Six particles with a Coulomb-plus-linear potential in two dimensions: the lowest level of each permutation symmetry

Six particles of equal mass move in the two-dimensional continuum at zero total momentum, with H = Σpᵢ²/2m + Σv(rᵢⱼ) over 15 pairs and v(r) = r − 2/r. Units are ħ = m = 1. Functions of their positions are sorted by Young diagrams, from the symmetric [6] to the antisymmetric [1,1,1,1,1,1]. Bound the bottom E of the spectrum for each diagram. Which orderings follow?

Bounds are rounded outwards (lower ones down, upper ones up). Gaps come from the printed numbers.

Pairs. At zero total momentum H is the sum over pairs of ap² + v with a = 2/6 (Hall–Post), so an even pair is above that operator's lowest even level, and an odd pair above its lowest odd one. These are at least −11.84 and −0.47. On average, even pairs outnumber odd ones by the diagram's content, Σ(column − row).
Stars. H is also half the sum, over each choice of a central particle, of the others moving independently around it in ap² + v with a = 1/5 (Lévy-Leblond). They must fill its levels as if each column of the diagram were one kind of fermion. Let Fₙ be the sum of the lowest n states; labels such as 1p count the levels within a partial wave. A column of length n then contributes [(6 − n)Fₙ + nFₙ₋₁]/2. The lowest states are at or above −19.91 (1s), −1.67 (1p ×2), −1.57 (2s) and 0.37 (1d ×2).
diagram | content | even, odd pairs | pairs: E ≥
[6] | 15 | 15, 0 | −177.6
[5,1] | 9 | 12, 3 | −143.5
[4,2] | 5 | 10, 5 | −120.8
[4,1,1] | 3 | 9, 6 | −109.4
[3,3] | 3 | 9, 6 | −109.4
[3,2,1] | 0 | 7.5, 7.5 | −92.4
[3,1,1,1] | −3 | 6, 9 | −75.3
[2,2,2] | −3 | 6, 9 | −75.3
[2,2,1,1] | −5 | 5, 10 | −63.9
[2,1,1,1,1] | −9 | 3, 12 | −41.2
[1,1,1,1,1,1] | −15 | 0, 15 | −7.1
Stars beat pairs for none of these; for [1,1,1,1,1,1] they give 3 F₅ ≥ −73.4.

Upper bounds come from one determinant for each column, a product that has exactly that symmetry because the columns fill nested sets of oscillator orbitals, the lowest being exp(−r²/2s), filled in the order x, y, xx, xy, …. With Q quanta, their internal kinetic energy is (Q + 5)/2s, and their potential energy is a sum of Talmi integrals Iₖ, the means of v in the densities r²ᵏ exp(−r²/2s). As v is concave in r², any tangent α + λr² lies above it, and that solvable problem bounds E from the same side (envelope theory). The gap to the best lower bound is relative to the trial state's kinetic energy.
diagram | Q | ⟨V⟩ | s | E ≤ | envelope: E ≤ | gap
[6] | 0 | 15I₀ | 0.0174 | −138.8 | −40.1 | 27%
[5,1] | 1 | 12I₀ + 3I₁ | 0.0303 | −91.7 | −24.3 | 52%
[4,2] | 2 | (39/4)I₀ + (9/2)I₁ + (3/4)I₂ | 0.0483 | −62.6 | −13.9 | 80%
[4,1,1] | 2 | 9I₀ + 6I₁ | 0.0503 | −59.4 | −13.9 | 72%
[3,3] | 3 | (33/4)I₀ + (9/2)I₁ + (9/4)I₂ | 0.0705 | −43.9 | −6.2 | 115%
[3,2,1] | 3 | 7I₀ + 7I₁ + I₂ | 0.0756 | −39.5 | −6.2 | 100%
[3,1,1,1] | 4 | (23/4)I₀ + (35/4)I₁ − (7/4)I₂ + (9/4)I₃ | 0.102 | −27.5 | −0.1 | 108%
[2,2,2] | 4 | 5I₀ + 8I₁ + 2I₂ | 0.109 | −24.1 | −0.1 | 124%
[2,2,1,1] | 5 | (69/16)I₀ + (153/16)I₁ − (33/16)I₂ + (51/16)I₃ | 0.136 | −16.5 | 4.9 | 129%
[2,1,1,1,1] | 6 | (21/8)I₀ + (93/8)I₁ − (33/8)I₂ + (39/8)I₃ | 0.177 | −6.9 | 9.2 | 110%
[1,1,1,1,1,1] | 8 | 15I₁ − 9I₂ + 9I₃ | 0.258 | 7.1 | 16.4 | 56%

What follows. The bounds order 24 of the 55 pairs of diagrams, through chains of these steps: [6] is below [4,2], [4,1,1], [3,3], [3,2,1], [3,1,1,1], [2,2,2] and [2,2,1,1]; [5,1] is below [3,1,1,1], [2,2,2], [2,2,1,1] and [2,1,1,1,1]; [4,2], [4,1,1] and [3,3] are below [2,1,1,1,1] and [1,1,1,1,1,1]; [3,2,1], [3,1,1,1], [2,2,2] and [2,2,1,1] are below [1,1,1,1,1,1].